Casimir inequalities for a spin-½ Heisenberg strip with three sites and one pentagon per cell

Each cell n ∈ ℤ has spins aₙ, bₙ and cₙ of length ½ (ħ = 1), and

H = Σₙ [aₙ·bₙ + aₙ·cₙ + cₙ·aₙ₊₁ + bₙ·bₙ₊₁].

Bound the ground-state energy per cell, e, in exact rationals by adding angular momenta.

Bounds and percentage ranges are rounded outwards (lower ends down, upper ends up). The gap and percentages come from the printed bounds.

Averaged over n, let x = ⟨aₙ·bₙ⟩, y = ⟨aₙ·cₙ + cₙ·aₙ₊₁⟩/2 and z = ⟨bₙ·bₙ₊₁⟩, so that e = x + 2y + z. A block here is two groups of spins, with one coupling inside each and one between them. The pairs in a group of total length A add up to [A(A + 1) − Σs(s + 1)]/2, and groups of lengths A ≥ B have a scalar product in [−B(A + 1), AB]. A block's lowest level, averaged over its images under the lattice's symmetries, is a linear inequality on the means, and a linear program combines these.

Single bonds give x ≥ −3/4, y ≥ −3/4 and z ≥ −3/4, so e ≥ −3/4 − 3/2 − 3/4 = −3.

Blocks of three spins:
- b₂·(b₁ + a₂) ≥ −½×(1 + 1), so x + z ≥ −1 (the last optimum had −3/2).
- c₁·(a₁ + a₂) ≥ −½×(1 + 1), so y ≥ −1/2 (was −3/4).
Then e = (x + z) + 2y ≥ −1 − 1 = −2. An optimal point is x = −1/2, y = −1/2, z = −1/2.

Blocks of four spins:
- a₂·(c₁ + b₂ + c₂) ≥ −½×(3/2 + 1), so x + 2y ≥ −5/4 (was −3/2).
- b₂·(b₁ + a₂ + b₃) ≥ −½×(3/2 + 1), so x + 2z ≥ −5/4 (was −3/2).
Then e = (1/2)(x + 2y) + (1/2)(x + 2z) + y ≥ −5/8 − 5/8 − 1/2 = −7/4 = −1.75. An optimal point is x = −1/4, y = −1/2, z = −1/2. Such blocks of five or six gain nothing in x, y and z alone.

Bring in the uncoupled p = ⟨bₙ·cₙ + cₙ·bₙ₊₁⟩/2 and q = ⟨cₙ·cₙ₊₁⟩, which must cancel in the end:
- With c₁ + b₂ + c₂ of length ½ or 3/2, 3 a₂·(c₁ + b₂ + c₂) + c₁·b₂ + c₁·c₂ + b₂·c₂ is at least −9/4 − 3/4 = −3 or −15/4 + 3/4 = −3, so 3x + 6y + 2p + q ≥ −3.
- b₂·(b₁ + b₃) ≥ −½×(1 + 1), so z ≥ −1/2.
- With b₁ + b₂ of length 0 or 1, −2 c₁·(b₁ + b₂) + b₁·b₂ is at least 0 − 3/4 = −3/4 or −1 + 1/4 = −3/4, so z − 4p ≥ −3/4.
- c₁·c₂ ≤ ½×½, so q ≤ 1/4.
Then e = (1/3)(3x + 6y + 2p + q) + (5/6)z + (1/6)(z − 4p) − (1/3)q ≥ −1 − 5/12 − 1/8 − 1/12 = −13/8 = −1.625. An optimal point is x = −1/4, y = −7/16, z = −1/2, p = 1/16, q = 1/4.

All two-group blocks of up to six among seven consecutive spins (ordered a₁, b₁, c₁, a₂, …), with 13 unknowns, give e ≥ −1.6109 from 13 inequalities, a separate certificate that is not printed. The uncoupled p and q were picked with hindsight, by trying subsets of the means in this program's certificate.

From above, take products of blocks in which two groups at full length are coupled to their least total spin. The projection theorem gives the moments, and a bond between blocks has their product. Periods of 1, 2 and 3 cells were searched.
- Single spins, repeated every two cells: point a₁, a₂, b₂ up and b₁, c₁, c₂ down. Then x = (−1/4 + 1/4)/2 = 0, y = −1/4 and z = −1/4, so e ≤ −3/4 = −0.75.
- Pairs, repeated every two cells: couple b₁ with b₂ to a singlet, so that ⟨b₁·b₂⟩ = −3/4; likewise c₁ with a₂; likewise c₂ with a₃. Then x = 0, y = (−2×3/4 + 2×0)/4 = −3/8 and z = (−3/4 + 0)/2 = −3/8, so e ≤ −9/8 = −1.125.
- Up to five spins: nothing lower was found.

Numerically, weighted clusters of 13 spins certify e ≥ −1.455 (0.6 s for the best cluster tried), and a matrix-product state of bond dimension 32 certifies e ≤ −1.395 (1 s). The gap between the rational bounds −1.6109 (from all two-group blocks) and −9/8 is 0.486, about 35% of |e| ≈ 1.395. By the numerical bounds, the rational lower bound's own error is 32 to 45% of that gap.

The matrix-product state has x = −0.149, y = −0.419, z = −0.409, p = 0.029 and q = 0.174 (uncertified). Its excess over −13/8, which includes its own error, is the sum of each inequality's slack times its multiplier:

inequality | slack | multiplier | product
3x + 6y + 2p + q ≥ −3 | 0.271 | 1/3 | 0.090
z ≥ −1/2 | 0.091 | 5/6 | 0.076
z − 4p ≥ −3/4 | 0.225 | 1/6 | 0.038
q ≤ 1/4 | 0.076 | 1/3 | 0.025

These products, from the rounded means, add up to 0.229.